The second P° level of four bosons on a centre of charge 6, by projecting the repulsion

Four identical spinless bosons of unit mass and charge −1 move around a fixed charge Z = 6. In the continuum and in atomic units, H = Σᵢ(pᵢ²/2 − 6/rᵢ) + Σᵢ<ⱼ 1/rᵢⱼ. The sector P° has L = 1 and odd parity, with multiplets at E₁ ≤ E₂ ≤ …. Enclose E₂.

Bounds and ranges are rounded outwards (lower ends down, upper ends up), with the blocks' levels rounded down. The shares kept and each step's gap come from the printed numbers.

Without repulsion the orbitals lie at −18/n², and P° begins with 1s³2p at −58.5; 1s³3p at −56; 1s³4p at −55.125. So E₂ ≥ −56. As Z → ∞ the second level becomes 1s³3p. The hydrogenic Slater integrals of 1s³3p, in units of Z, are F⁰ = 5/8 for 1s²; F⁰ = 1783/16384, G¹ = 891/65536 for 1s3p.

For a projector P on pair functions, Cauchy–Schwarz gives 1/r₁₂ ≥ P(P r₁₂ P)⁻¹P (Bazley). With a single function this replaces ⟨1/r₁₂⟩ by 1/⟨r₁₂⟩. At Z = 6 the six pairs of 1s³3p P° are:
pair | number | ⟨1/r₁₂⟩ | ⟨r₁₂⟩ | share kept
1s² S | 3 | F⁰ = 3.750 | 0.3646 | 73%
1s3p P° | 3 | F⁰ + G¹/3 = 0.6801 | 2.097 | 70%
Summed over pairs, that keeps 9.66 of a repulsion of 13.3.

Let P cover all pairs from 1s, 2p–3p, so that a boson outside this set feels no repulsion. Lower all omitted orbitals of each l to the first of them, written for instance ≥4p (Fox). This comparison Hamiltonian splits into blocks. The inner block, with all four in the set, has eight states, starting at −46.917 and −45.832. The others have infinitely degenerate levels. Here are the lowest few, one for each symmetry of the core, which is named by its largest component:
1s³ S + ≥4p: −45.728 − 18/16 ≥ −46.853
1s²2p P° + ≥2s: −35.380 − 18/4 ≥ −39.880
The first undercuts −45.832, so E₂ ≥ −46.853.

Next we add hydrogenic shells or compact orbitals r^(l+j) exp(−12r), j = 0, 1, …, whose one-boson levels are also replaced by lower bounds. Compact (1,1) means one s and one p in all. At each step E₂ lies above the lesser of the two block columns, and below full CI in the same orbitals, all verified in interval arithmetic. Gaps are relative to 11.959, the best CI energy's rise above −56, and times leave out the integrals and the other moves.
step | added | states | inner block's second level | lowest other block | CI | gap | seconds | other moves tried, and their gaps
1 | 1s, 2p–3p | 8 | −45.832 | S + ≥4p at −46.853 | −41.460 | 45% | 0.07 | –
2 | 4p–5p | 44 | −46.236 | S + ≥6p at −46.218 | −43.245 | 25% | 0.02 | compact (1,1): 31%
3 | compact (1,1) | 170 | −44.968 | S + ≥6p at −44.949 | −43.538 | 12% | 0.04 | 6p: 25%
4 | compact (2,2,1) | 774 | −44.459 | S + ≥6p at −44.446 | −43.867 | 5.0% | 0.1 | 6p: 12%
5 | compact (3,3,2,1) | 2766 | −44.279 | S + ≥6p at −44.273 | −43.990 | 2.4% | 0.3 | 6p: 5.0%; 3d: 4.9%
6 | compact (5,4,3,2) | 8446 | −44.208 | S + ≥6p at −44.207 | −44.036 | 1.4% | 1.4 | 6p: 2.4%; 3d: 2.4%
7 | compact (7,6,5,4,3) | 56662 | −44.153 | S + ≥6p at −44.157 | −44.041 | 0.97% | 9.9 | 6p: 1.4%; 3d: 1.4%
Step 2 moves the limiting block's ≥4p to ≥6p, worth 18(1/16 − 1/36) = 0.625, and the bound, now set by the inner block, gains 0.617. The block S + ≥6p still limits the last step. Further shells weren't added, within the limits set on the ladder. Thus −44.157 ≤ E₂ ≤ −44.041, from step 7.

These diagnostics are uncertified, and use unrounded values. The last CI state's repulsion of 10.6 comes mainly from the pair symmetries below. The fourth column is the share that the projection misses in each step's own CI state. The last is how far the second inner level, whichever state that then is, falls if this symmetry's repulsion is dropped.
symmetry | pairs | repulsion | missed at steps 1–7 | fall
S | 3.00 | 9.65 | 26%, 26%, 6.5%, 2.9%, 2.0%, 1.6%, 1.1% | 10.3
P° | 3.00 | 0.990 | 31%, 2.3%, 2.0%, 1.5%, 1.0%, 0.77%, 0.40% | 1.51
In all 0.11 is missed, 96% of it in S pairs, against a last gap of 0.116 that includes a drop of 0.004 to the block S + ≥6p. Traces aside, the CI state (in brackets, the inner block's) has 2.997 (2.997) s and 1.003 (1.003) p bosons, and in unscreened orbitals it includes 74% (73%) 1s³4p, 8.5% (8.6%) 1s³2p, 8.3% (9.1%) 1s³3p and 5.1% (4.6%) 1s³5p.

The P° continuum starts at the lowest S level of three bosons, which a separate calculation puts in [−43.56, −43.55]. So E₂ is bound by 0.48 to 0.61. Step 7's other eigenvalues put E₁ in [−44.771, −44.648]. With the inner block's next level in place of its second, the best step gives only E₃ ≥ −44.157, which proves no gap above E₂.

Beyond first order, Δ = E₂ + (14/9)Z² − 2.21507Z lies in [−1.448, −1.331]. Projection and CI at other charges give:
Z = 4 (1s, 2p–9p + 25 compact): E₂ in [−17.436, −17.352], Δ in [−1.408, −1.323]
Z = 10 (1s, 2p–4p + 25 compact): E₂ in [−134.989, −134.718], Δ in [−1.585, −1.313]